Which operators carry a lower bound: 5 electrons in 4 orbitals of NF⁻ at 1.75 Å

NF⁻, with its nuclei 1.75 Å apart along z. We keep 5 electrons in 4 localized ROHF/cc-pVTZ orbitals of the doublet, and freeze the other 12. Filled in the mean field: 1 = σ(N–F), 2 = px(N). Half filled: 3 = py(N). Empty: 4 = σ*(N–F).

Let a_p and b_p remove an up and a down electron from orbital p, and E_pq = a_p†a_q + b_p†b_q. Then H = Σ h_pq E_pq + ½ Σ (pq|rs) (E_pq E_rs − δ_qr E_ps) is defined by these rounded integrals, with h_pq = h_qp and (pq|rs) = (qp|rs) = (rs|pq). Any others are set to zero. That can drop small repulsion integrals, apart from their mean field, which we add to h. With that and the rounding, this H is only a model of the active space. Energies are in millihartree.
h11 = −2288, h22 = −2065, h33 = −2095, h44 = −2103, h14 = −148
(11|11) = 805, (11|22) = 362, (11|33) = 370, (11|44) = 518, (22|22) = 646, (22|33) = 592, (22|44) = 578, (33|33) = 671, (33|44) = 590, (44|44) = 672
(12|12) = 6, (13|13) = 6, (14|14) = 140, (23|23) = 32, (24|24) = 31, (34|34) = 32
(11|14) = −161, (22|14) = 109, (33|14) = 109, (44|14) = 69
(12|24) = 13, (13|34) = 12

E₀ is the lowest energy of this finite-basis H for 5 electrons with total spin 1/2. ⟨H⟩ is linear in the moments γ_pq = ⟨E_pq⟩ and Γ(pq|rs) = ⟨E_pq E_rs⟩ − δ_qr γ_ps, the spin-free one- and two-electron reduced density matrices (RDMs). As H is real, we can take the state to be real, with γ_pq = γ_qp and Γ(pq|rs) = Γ(rs|pq) = Γ(qp|sr). Minimizing ⟨H⟩ over all values of the moments that meet a chosen set of necessary conditions is a semidefinite program, and gives a lower bound (the variational 2-RDM method, or bootstrap).

Our operators are the excitations E_pq, the triplet excitations M_pq = √6 b_p†a_q, the singlet pairs S_pq = b_q a_p + b_p a_q, the triplet pairs T_pq = √6 a_q a_p, the hole pairs S† and T†, and c_p = √2 a_p and c†. The square roots only clear fractions. Averaging a state over all directions of its spin leaves γ and Γ unchanged, so we always do so, for trial states too. Then γ and Γ determine the averages of our operators' products. Normal ordering gives
⟨E_pq†E_rs⟩ = δ_pr γ_qs + Γ(qp|rs)
⟨M_pq†M_rs⟩ = 3δ_pr γ_qs − Γ(qp|rs) − 2Γ(qs|rp)
⟨S_pq†S_rs⟩ = Γ(pr|qs) + Γ(ps|qr)
⟨T_pq†T_rs⟩ = Γ(pr|qs) − Γ(ps|qr)
For holes, add 2δ_pq w_rs + 2δ_rs w_pq − δ_ps w_rq − δ_rq w_ps to each Γ(pq|rs), where w = δ − γ.

The N-representability conditions that we impose are:
- Sum rules, two for the number of electrons and one for the total spin: R = Σ γ_pp − 5, R_pq = Σ_r Γ(pq|rr) − 4γ_pq and V = Σ Γ(pq|qp) + 4 are zero.
- Box bounds: 0 ≤ γ_pp ≤ 2, 0 ≤ Γ(pp|qq) ≤ 4, and any other γ is within ±1 and Γ within ±2.
- ⟨A†A⟩ ≥ 0 for each single operator A above.
- The square O†O has ⟨O†O⟩ ≥ 0 for every real combination O of the operators in a chosen basis, so that their moment matrix ⟨A†B⟩ is positive semidefinite. It has a block for each type of operator, and the constant 1 counts as type E. Complete blocks give the P (S, T), Q (S†, T†) and G (E, M) conditions.

This H is small enough to diagonalize, so we do that first. To make a trial state, we take the main kets of the exact lowest state, and optimize and round their amplitudes. This trial state, which we don't normalize, gives an upper bound. In its kets, pq creates the singlet pair a_p†b_q† + a_q†b_p†, pp creates a_p†b_p†, and a lone p creates a_p†.
ψ = 100|11 22 3⟩ − 11|22 44 3⟩ − 9|11 44 3⟩ + 5|14 22 3⟩ + 3|22 34 1⟩
Its energy is U ≈ −6046.282, and its correlation energy, counted from its first ket, is 18.3. The orbitals hold 1.97, 1.98, 1.00 and 0.04 electrons, each rounded separately. By the gap we mean U minus the lower bound, and by a gain or loss a rise or fall of the lower bound. We also use E₀ to judge our progress and decide when to stop.

We start with all 73 operators in the basis. The bound is then −6047.451, and the gap is 1.169. Adding the T1 and T2 conditions as well, ⟨O†O + OO†⟩ ≥ 0 for every cubic O, would leave 0.047. The question is which of our operators the bound needs, if we let the gap grow to a limit of about 7.4. Choices are made before rounding, and ties or very near ties are broken arbitrarily. Gains, losses and computed bounds follow from the rounded gaps, so a very small gain or loss shows as zero. Moments, matrix entries, weights and other diagnostics are each rounded from unrounded values, so they can disagree in the last digits, or show as zero when small. Numbers are computed in floating point unless they are called proved. Proved bounds are rounded outwards, and the windows between them come from the printed numbers, as do percentages. By the minimizer we mean the optimal moments, taken near their analytic centre if they aren't unique.

Leaving aside the smallest blocks:
block | operators | gap without it | gap with no other block
E | 17 | 1.269 | 54.3
M | 16 | 4.26 | 220.6
S | 10 | 3.97 | 1122
S† | 10 | 26.08 | 56.9
T | 6 | 1.169 | 2172
T† | 6 | 1.169 | 2024

The dual solution is a certificate: it writes ⟨H⟩ as the bound plus nonnegative terms, such as weighted squares. A term's slack is its value in ψ, so the slacks add up to the gap and show where the bound, or ψ, falls short. In a tight certificate, an operator's square can therefore have a large weight only if the operator nearly annihilates ψ. A certificate's split into squares isn't unique, so squares that we quote in different places can come from different splits.

These are some of the certificate's main squares:
weight | operator | slack
288 | S14† − 0.59 S11† + 0.03 S22† + … | 0.02
110 | M14 − 0.25 M11 − 0.12 M41 + 0.08 M44 + … | 0.28
66 | S11† + 0.15 S22† + 0.12 S44† + 0.07 S33† | 0.0001
32 | S44 + 0.22 S33 + 0.11 S11 + 0.1 S22 + … | 0.08
12 | S22† + 0.11 S44† | 0.01
Since S14† puts an electron into the nearly full σ(N–F), it nearly annihilates ψ, and its square averages to only 0.0048 there.
To see why M14 and M41 go together, note that M14|22 44 3⟩ = −M41|11 22 3⟩. These kets have amplitudes −11 and 100 in ψ, so they cancel in M14 − 0.11 M41. Its square averages to 0.0027 in ψ, against 0.074 for M14 alone.
Note that S11†|22 44 3⟩ = S44†|11 22 3⟩. These kets have amplitudes −11 and 100 in ψ, so they cancel in S11† + 0.11 S44†. Its square averages to 0 in ψ, against 0.047 for S11† alone.

Losses from leaving out sum rules instead: the R_pp → 1.88; the other R_pq → 0.000; the spin rules → 0.252; all but R → 2.26.

We first remove the whole of blocks T, T†, c and c†, which leaves a gap of 1.169. We then try removing each operator in turn, and drop the constant, E11, E13, E14, E22, E23, E32, E33, E41, E43, E44, M13, M23, M31, M32, M34, M43, S12, S13, S14, S23, S24, S34, S12†, S13†, S23†, S24† and S34†, which add little. That leaves a gap of 1.169. From here we remove one operator at a time. Removing an operator is like adding an infinite ε to its diagonal entry in the moment matrix. As ε grows, the bound falls at the rate Z, the operator's diagonal entry in the certificate's Gram matrix. But Z shrinks as other operators take over, at first over the range r = −Z/(dZ/dε). So Zr is a rough guide to the loss. It is usually too low, and far too low if the others can't take over fully. One extra solve gives Z and r for every operator, from the interior-point solver's Hessian on the central path at a barrier weight of gap/200. The first time, we try every removal by solving again. After that we try the four with the least Zr, five at random, and those that lost least when last tried. We take the one that loses least, and the tables show it with a random sample of the others that we tried.

Next we remove these, with the gap after each: M24 → 1.184; E12 → 1.192; M42 → 1.202; M12 → 1.207; M21 → 1.207.

With 20 operators left, the gap is 1.207. We try 10 removals, and show 7.
operator | Z | r | Zr | loss
E24 | 22 | 0.016 | 0.35 | 0.374
E31 | 0.055 | 0.58 | 0.032 | 0.060
E34 | 15 | 0.020 | 0.30 | 0.060
M11 | 6.6 | 0.0079 | 0.052 | 0.070
M22 | 0.92 | 0.054 | 0.050 | 4.40
S11 | 0.43 | 1.6 | 0.69 | 1.225
S22† | 19 | 0.16 | 3.0 | 46.1
We remove E31, which moves an electron from σ(N–F) to py(N). That makes M33 matter more: its loss rises from 4.41 to 46.4.
The new minimizer has Γ(34|43) = −0.047 (−0.023 in ψ; coefficient 32 in ⟨H⟩, counting every term with this moment). For A = E34 and B = E31,
⟨A†A⟩ = γ44 + Γ(34|43) = 0
⟨A†B⟩ = γ14 + Γ(13|34) = −0.064, ⟨B†B⟩ = γ11 + Γ(13|31) = 1.01
So O = A + 0.06B has ⟨O†O⟩ = −0.0040, against 0.021 in ψ.

Next we remove E34, which leaves a gap of 1.267.

With 18 operators left, the gap is 1.267. We try 10 removals, and show 5.
operator | Z | r | Zr | loss
E24 | 21 | 0.015 | 0.32 | 1.97
M11 | 6.7 | 0.0087 | 0.058 | 0.079
M22 | 1.0 | 0.058 | 0.058 | 23.64
S11† | 167 | 0.12 | 20 | 179.1
S33† | 11 | 0.0023 | 0.025 | 71.8
We remove M11, which flips the spin in σ(N–F).
The new minimizer has Γ(12|21) = −1.940 (−1.957 in ψ; coefficient 6 in ⟨H⟩) and γ22 = 1.976 (1.984 in ψ). For A = M22 and B = M11,
⟨A†A⟩ = 3γ22 − 3Γ(22|22) = 0.000
⟨A†B⟩ = −Γ(11|22) − 2Γ(12|21) = −0.021, ⟨B†B⟩ = 3γ11 − 3Γ(11|11) = 0.017
So O = A + 0.7B has ⟨O†O⟩ = −0.021, against 0.0055 in ψ.

With 17 operators left, the gap is 1.346. We try 8 removals.
operator | Z | r | Zr | loss
E21 | 0.23 | 0.044 | 0.010 | 1.87
E42 | 0.31 | 0.66 | 0.20 | 0.159
M22 | 0.72 | 0.076 | 0.055 | 23.58
M44 | 10 | 0.065 | 0.65 | 68.9
S11 | 0.36 | 1.7 | 0.61 | 1.159
S22 | 0.40 | 2.5 | 1.0 | 1.68
S44 | 32 | 0.088 | 2.8 | 6.54
S33† | 12 | 0.0019 | 0.023 | 71.9
We remove E42, which moves an electron from px(N) to σ*(N–F).
The new minimizer has Γ(12|24) = −0.087 (−0.061 in ψ; coefficient 26 in ⟨H⟩), Γ(24|24) = −0.221 (−0.18 in ψ; coefficient 31 in ⟨H⟩), γ11 = 1.971, γ14 = 0.064, γ22 = 1.97, γ44 = 0.050, Γ(12|21) = −1.946, Γ(12|42) = 0.01 and Γ(24|42) = −0.029. For O = E24 + 0.5 E21 + 0.1 E42,
⟨O†O⟩ = [γ44 + Γ(24|42)] + 0.25[γ11 + Γ(12|21)] + 0.01[γ22 + Γ(24|42)] + [γ14 + Γ(12|24)] + 0.2Γ(24|24) + 0.1Γ(12|42) = 0.021 + 0.006 + 0.019 − 0.023 − 0.044 + 0.001 = −0.020, against 0.0048 in ψ.

With 16 operators left, the gap is 1.505. We try 11 removals, and show 7.
operator | Z | r | Zr | loss
E21 | 0.71 | 0.085 | 0.060 | 1.83
E24 | 1.9 | 0.032 | 0.061 | 1.83
M22 | 1.7 | 0.21 | 0.36 | 24.19
M33 | 0.43 | 55 | 24 | 47.0
S11 | 0.48 | 1.9 | 0.91 | 1.66
S11† | 159 | 0.71 | 113 | 1202
S22† | 24 | 0.23 | 5.5 | 75.9
We remove S11, which takes a singlet pair from σ(N–F).
The new minimizer has Γ(24|24) = −0.25 (−0.18 in ψ; coefficient 31 in ⟨H⟩), Γ(11|11) = 1.96, Γ(12|12) = 0.03, Γ(14|14) = −0.23, Γ(22|22) = 1.93 and Γ(44|44) = 0.038. For O = S44 + 0.1 S11 + 0.1 S22,
⟨O†O⟩ = 2Γ(44|44) + 0.02Γ(11|11) + 0.02Γ(22|22) + 0.4Γ(14|14) + 0.4Γ(24|24) + 0.04Γ(12|12) = 0.076 + 0.039 + 0.039 − 0.092 − 0.100 + 0.001 = −0.037, against 0.0025 in ψ.

With 15 operators left, the gap is 3.17. We try 9 removals, and show 8.
operator | Z | r | Zr | loss
E24 | 7.2 | 0.0094 | 0.068 | 1.86
M22 | 1.3 | 0.25 | 0.33 | 23.92
M33 | 0.41 | 57 | 23 | 46.7
M41 | 1.7 | 7.9 | 13 | 9.88
S22 | 0.50 | 3.3 | 1.7 | 1.77
S11† | 159 | 0.84 | 134 | 1221
S14† | 308 | 0.51 | 157 | 1390
S33† | 14 | 0.0052 | 0.073 | 82.1
We remove S22, which takes a singlet pair from px(N). That makes S44† matter more: its loss rises from 15.70 to 68.4.
The new minimizer has Γ(24|24) = −0.37 (−0.18 in ψ; coefficient 31 in ⟨H⟩), Γ(22|22) = 1.87 and Γ(44|44) = 0.037. For O = S44 + 0.2 S22,
⟨O†O⟩ = 2Γ(44|44) + 0.08Γ(22|22) + 0.8Γ(24|24) = 0.074 + 0.150 − 0.296 = −0.072, against 0.10 in ψ.

With 14 operators left, the gap is 4.94. We try 10 removals, and show 6.
operator | Z | r | Zr | loss
E21 | 0.39 | 0.27 | 0.11 | 1.82
E24 | 4.2 | 0.028 | 0.12 | 1.82
M14 | 123 | 0.41 | 50 | 116.7
M22 | 0.50 | 0.86 | 0.43 | 24.84
S11† | 156 | 0.47 | 73 | 1225
S44† | 3.2 | 5.9 | 19 | 68.4
We remove E21, which moves an electron from σ(N–F) to px(N).
The new minimizer has Γ(12|24) = −1.00 (−0.06 in ψ; coefficient 26 in ⟨H⟩), γ11 = 1.97, γ14 = 0.06, γ44 = 0.06, Γ(12|21) = −1.87 and Γ(24|42) = −0.06. For O = E21 + E24,
⟨O†O⟩ = [γ11 + Γ(12|21)] + [γ44 + Γ(24|42)] + 2[γ14 + Γ(12|24)] = 0.10 + 0.00 − 1.88 = −1.78, against 0.03 in ψ.

Next we remove E24, which leaves a gap of 6.76.

Every removal that we try now would take the gap past our limit, so we stop. A check of all the removals shows that the cheapest, of S33, would raise it to 10.11. We end with these 12 operators, for which the bound is −6053.04 and the gap is 6.76:
Block M: M14, M22, M33, M41, M44
Block S: S33, S44
Block S†: S11†, S14†, S22†, S33†, S44†

Losses don't add. Two operators that can stand in for each other lose more together than the sum, and two that need each other lose less. We try all 38 pairs that share an orbital or a block. These are the three that lose most relative to the sum, the two that lose least, and two more at random:
A | B | without A | without B | without both
M14 | S44† | 114.9 | 68.1 | 453
M41 | M44 | 9.12 | 66.9 | 71.2
M41 | S14† | 9.12 | 1404 | 1419
M41 | S44† | 9.12 | 68.1 | 320
S33 | S44 | 3.35 | 3.35 | 3.35
S44 | S44† | 3.35 | 68.1 | 130.4
S11† | S14† | 1234 | 1404 | 1438

For comparison, a greedy search upwards from an empty basis picks these, with the gap after each: S11† and S14† → 860; S44† → 456; S22† and S33† → 154.2; M14, M22, M33 and M44 → 18.72; M41 → 10.11; S33 and S44 → 6.76.

For a proof in whole numbers, we take the conditions that we chose, and leave out operators or split blocks wherever that loses little. We then search for whole numbers near their sum-of-squares certificate for 10⟨H⟩, by lattice reduction and simulated annealing, having found nothing good enough for 2⟨H⟩ or 4⟨H⟩. Each Gram matrix Z below is given by its lower triangle. It is positive semidefinite, since in Gaussian elimination every pivot is positive, and so Σ Z_AB ⟨A†B⟩ ≥ 0.

M14: 1229
M41: −144 17
M44: 116 −14 17
M22: −74 9 −4 11
M33: −68 8 −6 5 4
Pivots: 1229, 0.13, 4.7, 2.3, 0.11

S44: 129
S33: 47 21
Pivots: 129, 3.9

S14†: 3162
S11†: −1318 1561
S22†: 65 15 378
S33†: 60 15 80 234
S44†: −15 134 77 33 31
Pivots: 3162, 1012, 375, 215, 0.14

Single squares, with |O|² = O†O: 236|E34|² + 234|S24|² + 453|S23†|² + 135|S12†|² + 173|T23†|² + 576|T14†|² + 135|T12†|²
Sum rules: −7746 R + 873 R11 + 2052 R14 + 2477 R22 + 2827 R33 + 3061 R44 + 30 V
Subtract the averages of all these from 10⟨H⟩. For example, these coefficients of 10⟨H⟩ split as follows:
γ14: −2960 = −84 (M) + 5332 (S†) − 8208 (sum rules)
Γ(11|14): −3220 = −5272 (S†) + 2052 (sum rules)
Γ(12|21): 60 = 60 (sum rules)
Γ(13|31): 60 = 60 (sum rules)
Γ(14|14): 1400 = 864 (M) + 536 (S†)
Γ(14|22): 2180 = 130 (M) + 2052 (sum rules) − 2 (remainder)
Γ(14|33): 2180 = 120 (M) + 2052 (sum rules) + 8 (remainder)
Γ(23|32): 320 = 280 (single squares) − 20 (M) + 60 (sum rules)
The remainder is −60470 − 19γ11 − 5γ22 − 2Γ(14|22) + 8Γ(14|33) + 2Γ(24|24), which by the box bounds is at least −60542.
So E₀ ≥ −60542/10. The computed bound was −6053.04, so this shorter proof gives up 1.16.

With the trial state, we have proved −6054.20 ≤ E₀ ≤ −6046.28, a window of 7.92, or 43% of ψ's correlation energy. Our earlier diagonalization gave E₀ ≈ −6046.33, so the lower bound is off by 7.87 and the upper by 0.05.